The third gap of the optical superlattice cos 2x + cos 4x

An atom on the infinite line has H = −d²/dx² + V with V = cos 2x + cos 4x, of period π, in recoil units. Bound the gap between bands 3 and 4.

Bounds are rounded outwards (lower ones down, upper ones up). Percentages, and bounds on the gap for this V, come from the printed numbers.

V is even, so by Floquet theory gap n lies between the levels aₙ and bₙ that grow out of cos nx and sin nx. Here they are a₃ and b₃, of antiperiod π. Subdividing the period proves V ≥ v = −1.13, against −2 from the amplitudes alone.

a₃ is the second level among cos x, cos 3x, cos 5x, …, where
V cos x = 0.5 cos x + cos 3x + 0.5 cos 5x
V cos 3x = cos x + 0.5 cos 5x + 0.5 cos 7x
V cos 5x = 0.5 cos x + 0.5 cos 3x + 0.5 cos 7x + 0.5 cos 9x
Twice the mean of f(H − E)g, for f and g up to cos 5x, is the matrix

  [1.5 − E, 1, 0.5]
  [1, 9 − E, 0.5]
  [0.5, 0.5, 25 − E]

At E = 9.112 its pivots in Gaussian elimination (exact in sign) are −7.61, 0.0194 and −0.598. As two are negative, min–max gives a₃ < 9.112. On the omitted waves H − E ≥ q² + v − E, where q ≥ 7 is the wave number. So the Schur complement is at least the matrix minus Σ uuᵀ/(q² + v − E), with u each wave's column of couplings. For the lower bound take E = 9.105:

omitted | u | denominator
cos 7x | (0, 0.5, 0.5) | 49 − 1.13 − 9.105 = 38.765
cos 9x | (0, 0, 0.5) | 81 − 1.13 − 9.105 = 70.765

The entries that change are
(2, 2): −0.105 − 0.25/38.765 ≈ −0.111449
(2, 3): 0.5 − 0.25/38.765 ≈ 0.493551
(3, 3): 15.895 − 0.25/38.765 − 0.25/70.765 ≈ 15.885018

The pivots become −7.61, 0.0200 and 0.311. As only one is negative, a₃ ≥ 9.105.

b₃ is the second level among sin x, sin 3x, sin 5x, …, where
V sin x = −0.5 sin x + 0.5 sin 5x
V sin 3x = 0.5 sin 5x + 0.5 sin 7x
V sin 5x = 0.5 sin x + 0.5 sin 3x + 0.5 sin 7x + 0.5 sin 9x
Up to sin 5x the matrix is

  [0.5 − E, 0, 0.5]
  [0, 9 − E, 0.5]
  [0.5, 0.5, 25 − E]

At E = 8.985 its pivots are −8.49, 0.0150 and −0.622. As two are negative, b₃ < 8.985. For the lower bound take E = 8.978:

omitted | u | denominator
sin 7x | (0, 0.5, 0.5) | 49 − 1.13 − 8.978 = 38.892
sin 9x | (0, 0, 0.5) | 81 − 1.13 − 8.978 = 70.892

The entries that change are
(2, 2): 0.022 − 0.25/38.892 ≈ 0.015572
(2, 3): 0.5 − 0.25/38.892 ≈ 0.493572
(3, 3): 16.022 − 0.25/38.892 − 0.25/70.892 ≈ 16.012045

The pivots become −8.48, 0.0156 and 0.397. As only one is negative, b₃ ≥ 8.978.

So 0.12 ≤ a₃ − b₃ ≤ 0.134. With other numbers of waves in each sector:

waves | b₃ | a₃ | uncertainty/gap | time
2 | [8.976, 9.001] | [9.103, 9.132] | 43% | 3 ms
3 | [8.9783, 8.9845] | [9.1053, 9.1113] | 9.6% | 2 ms
4 | [8.9785519, 8.9785588] | [9.1055479, 9.1055561] | 0.012% | 4 ms
5 | [8.97855206, 8.97855238] | [9.10554808, 9.10554840] | 0.00050% | 2 ms

The gap therefore lies in [0.12699570, 0.12699634].

Perturbatively, a₃ − b₃ is about twice the amplitude for scattering from wave number −3 to 3. Keeping only forward steps:
−3 → −1 → 1 → 3: 0.5×0.5×0.5/(8×8) ≈ 0.00195
−3 → −1 → 3: 0.5×0.5/8 ≈ 0.0313
−3 → 1 → 3: 0.5×0.5/8 ≈ 0.0313
Twice their sum is about 0.129, which is 1.02 times the true value.

Changing one amplitude:

amplitude of cos 4x | a₃ − b₃
−1 | [−0.120, −0.119]
0 | [0.00388, 0.00389]
0.5 | [0.0658, 0.0659]
1 | [0.126, 0.127]
2 | [0.243, 0.244]
3 | [0.347, 0.348]

The change of sign proves that gap 3 closes for some amplitude between −1 and 0.